Bose–Bose mixture on the ruby lattice at filling 1/2 + 1/2

Each site of the infinite ruby lattice (the 3.4.6.4 tiling) holds any number of bosons a and b, with n = n_a + n_b. A site has 2 hexagon bonds and 2 triangle bonds.
H = −Σ_hexagon K_ij − ½ Σ_triangle K_ij + Σ u_i, with K_ij = a_i†a_j + b_i†b_j + h.c. and u = 8n_a(n_a − 1) + 16n_b(n_b − 1) + 8n_a n_b.
Bound e, the lowest energy per site at mean density ⟨n_a⟩ = 1/2 and ⟨n_b⟩ = 1/2.

Bounds and percentage ranges are rounded outwards (lower ends down, upper ends up). Gaps and other percentages come from the printed numbers.

Anderson's bound writes H as a sum of overlapping cluster Hamiltonians h, each at least its lowest level. Single bonds need no chemical potential here. Each h conserves N = Σ n, so small N can be diagonalized (levels at or near the minimum are rounded down, to certified floors). For the tail of large N, h is bounded by a sum of one-site floors, since ±K_ij ≤ n_i + n_j, and minimizing over the composition gives u ≥ 7n² − 8n_a − 16n_b. Of the coefficients of n_a and n_b, the lower is used for n.
A hexagon bond has h = −K₁₂ + (1/3)(u₁ + u₂). On |a, b⟩, |ab, 0⟩ (symmetrized) it is [0, −2; −2, 8/3]. For N = 0…5 the lowest levels, with their (N_a, N_b), are 0, −1 (1, 0), −1.0704 (1, 1), 0.901 (2, 1), 4.298 (2, 2), 10.72 (3, 2). For whole n the floor is (7/3)n² − (19/3)n ≥ 8n − 22 on each end, so h ≥ 8N − 44, which is at least 4 from N = 6 on.
A triangle bond has 1/2 times the h of a hexagon bond.
So e ≥ −1.0704 − 0.5352 ≥ −1.606.

Trial states bound e from above. The best Gutzwiller product of one-site states that was found has probabilities P(0), P(1), … ≈ 0.110, 0.781, 0.108, 0.001, <0.001, … with |⟨a⟩| = 0.50 and |⟨b⟩| = 0.45. From its unrounded amplitudes, on-site energy 1.0185 and hopping −1.3549 give e ≤ −0.336. Products of clusters of 2 sites, holding 1/2 of the hexagon bonds, give −0.403. Those of 3 sites, holding 2/3 of the hexagon bonds, give −0.428.

In the table, a cluster's bonds first have equal weights within a class, each with its share of its ends. Then each u, n_a, n_b and bond gets its own weight. The chemical potential is optimized for every entry. Sectors up to the listed N (lower for a row's smaller clusters) are certified one by one, on symmetric states, which hold the lowest level by Perron–Frobenius. Gaps from the reweighted bounds to −0.428 are relative to T = 1.38, the size of the hopping energy in the cluster product.
clusters | sites | N ≤ | states in the largest sector | e ≥ (equal) | e ≥ (reweighted) | gap | seconds
bonds | 2, 2 | 18 | 50 | −1.606 | −1.606 | 85% | 0.9
pairs of adjacent bonds of one class | 3, 3 | 10 | 225 | −1.097 | −1.064 | 46% | 1
triangles + hexagon bonds | 3, 2 | 10 | 78 | −1.414 | −1.414 | 71% | 0.3
4-rings | 4 | 12 | 1776 | −1.035 | −1.035 | 44% | 1

At the optimum the 4-site cluster has N = 4, and P(n) ≈ 0.097, 0.806, 0.096, 0.001, <0.001, …, against 0.104, 0.794, 0.101, 0.001, <0.001, … in the cluster product. Thus −1.035 ≤ e ≤ −0.428, and the Gutzwiller bound is too high by 6.6% to 51% of T.

With the hopping scaled by s, using reweighted pairs of adjacent bonds of one class:
s | e ≥ | Gutzwiller e ≤
1/4 | −0.067 | 0.000
1/2 | −0.276 | 0.000
3/4 | −0.619 | −0.064
5/4 | −1.579 | −0.719
3/2 | −2.141 | −1.167
2 | −3.356 | −2.183
As e is concave in s, the true hopping energy at s = 1 is at least (−3.356 + 0.428)/1 = −2.928 and at most (−0.428 + 0.067)/0.75 < −0.481.